Order of two Bloch levels at Γ in a base-centred orthorhombic lattice with space group Ama2

A particle in the infinite continuum has H = −∇² + V, with

V = −0.6 C₁ + 0.5 C₂ + 0.4 C₃
C₁ = cos y cos z
C₂ = sin x sin y cos z
C₃ = sin x sin y sin z

The coordinates are the phases bᵢ·r of the conventional cell's reciprocal basis, so ∇² = ∂x² + 0.75∂y² + 1.25∂z², with energies in units of ħ²b₁²/2m. Reciprocal vectors G = (h, j, l) have integer entries with j + l even, and |G|² = h² + 0.75j² + 1.25l².

At Bloch vector k = (0, 0, 0), sector A is even under (x, y, z) → (−x + π, y, z), and odd under (x + π, −y, z). Sector B is odd under (−x + π, y, z) and (x + π, −y, z). Bound their lowest levels, E_A and E_B, and Δ = E_B − E_A.

Bounds are rounded outwards (lower ones down, upper ones up), and each term in a sum's upper bound is rounded up. Percentages, and bounds on Δ for this V, come from the printed numbers.

Term by term V ≥ −(0.6×1 + 0.5×1 + 0.4×1) = −1.5, and subdividing the cell proves V ≥ v = −0.829.

Sector A has symmetrized waves of kinetic energy 1, 2, 2, …, of which six are needed.

function | kinetic energy t | mean square
f₁ = sin x | 1 | 1/2
f₂ = sin y sin z | 2 | 1/4
f₃ = sin y cos z | 2 | 1/4
f₄ = sin x cos y cos z | 3 | 1/8
f₅ = cos 2x sin y sin z | 6 | 1/8
f₆ = cos 2x sin y cos z | 6 | 1/8

C₁f₁ = f₄
C₂f₁ = (1/2) f₃ − (1/2) f₆
C₃f₁ = (1/2) f₂ − (1/2) f₅
Vf₁ = 0.2 f₂ + 0.25 f₃ − 0.6 f₄ − 0.2 f₅ − 0.25 f₆

So f₁ has energy θ = 1, and squared couplings (after normalization) w₂ = 0.2²/2 = 0.02, w₃ = 0.25²/2 = 0.03125, w₄ = 0.6²/4 = 0.09, w₅ = 0.2²/4 = 0.01 and w₆ = 0.25²/4 = 0.015625. W = V − v is nonnegative with mean 0.829 in f₁, so Cauchy–Schwarz gives W ≥ |Wf₁⟩⟨Wf₁|/⟨f₁, Wf₁⟩ (Aronszajn). This rank-one term lifts the lowest level of −∇² + v from 0.171 to at least E, for any E between that and the next level, 1.171, at which Σ w/(t + v − E) ≤ 0.829²/(E − 0.171) − 0.829. At E = 0.82 the left side is 0.05125/0.351 + 0.09/1.351 + 0.025625/4.351 ≤ 0.147 + 0.067 + 0.006 = 0.220 and the right is at least 0.229, so E_A ≥ 0.82. V averages 0 in f₄, so f₁ + u f₄ has energy (1 − 0.3 u + 0.75 u²)/(1 + 0.25 u²), and u = 0.29 gives E_A ≤ 0.96.

Sector B starts at t = 1, 3, 3, …, of which four are needed.

function | t | mean square
g₁ = cos x | 1 | 1/2
g₂ = cos x cos y cos z | 3 | 1/8
g₃ = sin 2x sin y cos z | 6 | 1/8
g₄ = sin 2x sin y sin z | 6 | 1/8

C₁g₁ = g₂
C₂g₁ = (1/2) g₃
C₃g₁ = (1/2) g₄
Vg₁ = −0.6 g₂ + 0.25 g₃ + 0.2 g₄

Here θ = 1, and w₂ = 0.6²/4 = 0.09, w₃ = 0.25²/4 = 0.015625 and w₄ = 0.2²/4 = 0.01. Now W has mean 0.829, and E = 0.928 lies between 0.171 and 2.171. The sum is 0.09/1.243 + 0.025625/4.243 ≤ 0.0725 + 0.0061 = 0.0786, against 0.829²/0.757 − 0.829 ≥ 0.0788, so E_B ≥ 0.928. V averages 0 in g₂, so g₁ + u g₂ has energy (1 − 0.3 u + 0.75 u²)/(1 + 0.25 u²), and u = 0.29 gives E_B ≤ 0.956.

So far −0.032 ≤ Δ ≤ 0.136, which leaves the order open. Now let P project on a sector's n functions of least kinetic energy, listed above or not. Ritz's upper bound ignores the rest. Schur's lower bound keeps the couplings to them, but lowers V to −0.829 among them. Aronszajn's lowers W = V + 0.829 ≥ 0 to WP(PWP)⁻¹PW, and also bounds the second level, which Temple's inequality needs.

sector | n | Ritz (upper) | Schur | Aronszajn | Temple | (upper − best lower)/splitting | time
A | 1 | 1.00 | 0.79 | 0.82 | 0.02 | 379% | 4 ms
A | 3 | 0.952 | 0.876 | 0.883 | 0.826 | 145% | 4 ms
A | 7 | 0.9087 | 0.9019 | 0.9020 | 0.8803 | 14% | 4 ms
A | 16 | 0.90304 | 0.90288 | 0.90288 | 0.90190 | 0.34% | 4 ms
A | 36 | 0.90289815 | 0.90289737 | 0.90289737 | 0.90288685 | 0.0016% | 7 ms
B | 1 | 1.000 | 0.921 | 0.928 | 0.901 | 152% | 3 ms
B | 3 | 0.9560 | 0.9492 | 0.9493 | 0.9416 | 14% | 3 ms
B | 8 | 0.95056 | 0.95039 | 0.95039 | 0.95000 | 0.36% | 3 ms
B | 21 | 0.9504133 | 0.9504114 | 0.9504114 | 0.9504018 | 0.0040% | 4 ms
B | 49 | 0.95041158 | 0.95041156 | 0.95041156 | 0.95041146 | 4.2×10⁻⁵% | 7 ms

Hence 0.04751341 ≤ Δ ≤ 0.04751421, and A is lower. Among all the levels at this k (uncertified), E_A is band 2 and E_B is band 3.

First-order perturbation theory gives Δ = 0, missing the splitting. Second order gives 1 − 0.05125/1 − 0.09/2 − 0.025625/5 ≈ 0.89863 for A, which is provably too low, by about 9.0% of |Δ|. For B it gives 1 − 0.09/2 − 0.025625/5 ≈ 0.94988, which is provably too low, by about 1.1% of |Δ|.

With λV in place of V, the two unrounded second-order sums predict Δ ≈ 0.05125 λ².

λ | predicted | certified Δ
−1 | 0.0513 | [0.0475, 0.0476]
0.25 | 0.00320 | [0.00318, 0.00319]
0.5 | 0.0128 | [0.0125, 0.0126]
1 | 0.0513 | [0.0475, 0.0476]
2 | 0.205 | [0.159, 0.160]
4 | 0.820 | [0.428, 0.429]